Sums of squares for a spin-½ chain with XIZ, XZ and X terms

Each site n ∈ ℤ has a spin ½, with Pauli matrices Xₙ, Yₙ, Zₙ, and

H = Σₙ [−XₙZₙ₊₂ − 0.5 XₙZₙ₊₁ + 0.5 Xₙ].

Bound the ground-state energy per site, e, by writing H as a constant plus squares.

Bounds are rounded outwards (lower ones down, upper ones up), but values after ≈ are rounded to the nearest. Gaps come from the printed numbers, unless stated otherwise.

Term by term, e ≥ −2. Anticommuting terms do better, with a term shared among its translates where that helps: (−0.5X₁Z₂ + 0.5X₂)² = 0.5 and (−0.5X₁Z₃ − 0.5X₃Z₅)² = 0.5, so e ≥ −√0.5 − √0.5 ≥ −1.415.

A square A†A has a nonnegative mean, and a Pauli string's lies in [−1, 1]. Write ≃ for equality once summed over translates.
A = 12 + 5X₃ + 3Z₃ − Z₂Z₃ − 4X₃Z₄ − 4X₁Z₃ − 3X₃Z₅ has A†A = 220 − 24X₁ − 6Z₂ + 120X₃ + 72Z₃ − 40Z₄ − 30Z₅ + 8X₁Z₂ − 24Z₂Z₃ − 96X₃Z₄ + 24Z₄Z₅ − 96X₁Z₃ − 72X₃Z₅ ≃ 220 + 96X₁ − 4Z₁ − 88X₁Z₂ − 168X₁Z₃.
The summand of H is then ≃ (1/192) A†A − 55/48 + (1/48) Z₁ − (1/24) X₁Z₂ − (1/8) X₁Z₃, so e ≥ −55/48 − 1/48 − 1/24 − 1/8 = −4/3 ≈ −1.3333.

A better choice:
B = 10 + 4X₃ + 2Z₃ + iY₄ − X₂Z₃ − 2X₃Z₄ − 4X₁Z₃ − 3X₃Z₅ has B†B = 151 − 16X₁ − 4X₂ + 80X₃ + 40Z₃ − 16Z₄ − 24Z₅ + 8X₁X₂ − 20X₂Z₃ − 4X₃X₄ − 40X₃Z₄ + 12Z₄Z₅ − 80X₁Z₃ − 60X₃Z₅ ≃ 151 + 60X₁ + 4X₁X₂ − 60X₁Z₂ + 12Z₁Z₂ − 140X₁Z₃.
C = 2X₁ + 2Z₁ − 2iY₂ − 3Z₂ has C†C = 21 + 12X₂ − 12X₁Z₂ − 12Z₁Z₂ ≃ 21 + 12X₁ − 12X₁Z₂ − 12Z₁Z₂.
The summand of H is then ≃ (1/140) B†B + (1/168) C†C − 337/280 − (1/35) X₁X₂ − (1/70) Z₁Z₂, so e ≥ −337/280 − 1/35 − 1/70 = −349/280 ≈ −1.2464.

Matrix-product states of bond dimension χ give e ≤ −1.150 (χ = 2), −1.17277 (χ = 4) and −1.17284 (χ = 8 to 32). From its unrounded means, the best has ⟨B†B⟩ = 5.4 and ⟨C†C⟩ = 2.08. With their weights these contribute 0.0386 + 0.0124 = 0.0510 to its excess of about 0.0736 over −349/280, and the leftover strings the rest. The best product state found has −1.12218, which puts the correlation energy at about 0.05066. Gaps to −1.17284 below are fractions of that.

A semidefinite program finds the best squares built from all strings, of limited length, in a window of sites, with leftover terms of H bounded by their size:

most factors | most sites spanned | window | strings | e ≥ | gap | time
1 | 1 | 4 | 13 | −1.445 | 537% | 0.01 s
1 | 1 | 12 | 37 | −1.439 | 525% | 0.02 s
2 | 2 | 4 | 40 | −1.263 | 178% | 0.03 s
2 | 2 | 10 | 112 | −1.217 | 87% | 0.3 s
2 | 3 | 6 | 100 | −1.17971 | 14% | 0.2 s
3 | 3 | 4 | 112 | −1.263 | 178% | 0.1 s
3 | 3 | 6 | 208 | −1.1794 | 13% | 3 s
2 | 3 | 10 | 184 | −1.17364 | 1.6% | 2 s

So −1.17364 ≤ e ≤ −1.17284. The lower bound comes from the row (2, 3, 10), by a separate certificate that is not printed. The row (2, 3, 6) falls from −1.17971 to −1.1804 when the squares may not use Zₙ anywhere, −1.1802 without Yₙ, −1.1801 without Xₙ, −1.1800 without XₙYₙ₊₂, −1.1800 without XₙZₙ₊₂, −1.1799 without YₙZₙ₊₂ and −1.1799 without ZₙZₙ₊₂. Dropping the identity alone widens its unrounded gap by under 2%. Other strings, which it uses no more than these, were not tested.

uncertified mean | best row's optimum | trial state
XₙZₙ₊₂ | 0.563 | 0.560
XₙZₙ₊₁ | 0.482 | 0.482
Xₙ | −0.740 | −0.744
XₙXₙ₊₁ | 0.532 | 0.534
ZₙZₙ₊₁ | 0.350 | 0.350